Spectral gap of a quantum graph with 14 vertices and 15 wires

The wires are AB, AH, BC, CD, CF, FG, GJ, HM, IK, IL, JN of length 1; AJ, BE, FI, GH of length 2. The Hamiltonian is −d²/dx², with ψ continuous and outgoing slopes that add up to zero at each vertex, so λ₁ = 0. Bound the gap λ₂. Does deleting a wire raise it or lower it?

Bounds are rounded outwards (lower ones down, upper ones up). Percentages and ratios come from the printed bounds.

Cutting BE, CD, FI, HM, IK, IL or JN disconnects the graph, so rearrangement compares it only with an interval of the same length 19 (Nicaise): λ₂ ≥ π²/361 ≥ 0.0273.

From above, take ψ linear on each wire, with A = −4, B = −3, C = −1, D = −1, E = −4, F = 2, G = −1, H = −4, I = 11, J = −3, K = 12, L = 12, M = −4, N = −3.

wire | ℓ | ∫ψ′² | ∫ψ | ∫ψ²
AB | 1 | 1 | −7/2 | 37/3
AH | 1 | 0 | −4 | 16
AJ | 2 | 1/2 | −7 | 74/3
BC | 1 | 4 | −2 | 13/3
BE | 2 | 1/2 | −7 | 74/3
CD | 1 | 0 | −1 | 1
CF | 1 | 9 | 1/2 | 1
FG | 1 | 9 | 1/2 | 1
FI | 2 | 81/2 | 13 | 98
GH | 2 | 9/2 | −5 | 14
GJ | 1 | 4 | −2 | 13/3
HM | 1 | 0 | −4 | 16
IK | 1 | 1 | 23/2 | 397/3
IL | 1 | 1 | 23/2 | 397/3
JN | 1 | 0 | −3 | 9
all | 19 | 75 | −3/2 | 491

With its mean removed, λ₂ ≤ 75/(491 − (−3/2)²/19) = 5700/37307 ≤ 0.1528.

On all such functions, ∫ψ′² − 0.15∫ψ² has the diagonal (2.3, 2.3, 2.85, 0.95, 0.4, 2.3, 2.3, 2.3, 2.3, 2.3, 0.95, 0.95, 0.95, 0.95) and the off-diagonals −1.025 for ℓ = 1 and −0.55 for ℓ = 2. Of its pivots 2.30, 1.84, 2.28, 0.489, 0.156, 0.949, 1.19, −0.063, 14.9, 10.7, 0.536, 0.215, 0.177, 0.023, one is negative, so these functions' gap exceeds 0.15. The rest of a general ψ vanishes at the vertices, adds its energy without a cross term, and costs at least π²/4. By Cauchy–Schwarz, 1/λ₂ ≤ 1/0.15 + 4/π², so λ₂ ≥ 0.1414. Dividing the wires into equal elements, the same two arguments give:

length | nodes | lower | upper | width/upper | time
1 | 18 | 0.1465 | 0.1488 | 1.5% | 2 ms
1/2 | 37 | 0.14687 | 0.14743 | 0.38% | 2 ms
1/4 | 75 | 0.14694 | 0.14709 | 0.10% | 4 ms
1/8 | 151 | 0.146963 | 0.146998 | 0.024% | 10 ms

On a wire of length ℓ, a solution of energy k² is fixed by its end values, which allows an exact count. The number of levels below k² is Σ⌊kℓ/π⌋ plus the number of negative Gaussian pivots of the vertex matrix with diagonal Σ cot kℓ and off-diagonals −1/sin kℓ.

Here every kℓ is below π, so only the pivots count.

k | pivots, A to N | count
0.38336 | 6.00, 4.81, 5.95, 1.28, 0.396, 2.43, 3.06, −0.437, 18.6, 23.7, 1.39, 0.538, 0.449, 0.00066 | 1
0.38337 | 6.00, 4.80, 5.95, 1.28, 0.396, 2.43, 3.06, −0.439, 18.6, 23.7, 1.39, 0.538, 0.449, −0.00040 | 2

The count alone gives 0.1469648 ≤ λ₂ ≤ 0.1469726, and its lower bound is 5.4 times the first one.

Deleting a wire removes both a connection and some length. The same count is repeated for each wire that lies on a loop.

deleted | trial ψ at its vertices | new λ₂ ≥ | new λ₂ ≤ | change of midpoint
CF | −1, 2 | 0.086976 | 0.086977 | −41%
FG | 2, −1 | 0.072807 | 0.072808 | −50%
GH | −1, −4 | 0.13792 | 0.13793 | −6.2%
BC | −3, −1 | 0.094188 | 0.094189 | −36%
GJ | −1, −3 | 0.12255 | 0.12256 | −17%
AB | −4, −3 | 0.10370 | 0.10371 | −29%
AJ | −4, −3 | 0.15027 | 0.15028 | +2.2%
AH | −4, −4 | 0.15105 | 0.15106 | +2.8%

Among these, the largest rise is 2.8%, for AH, and the largest fall is 50%, for FG.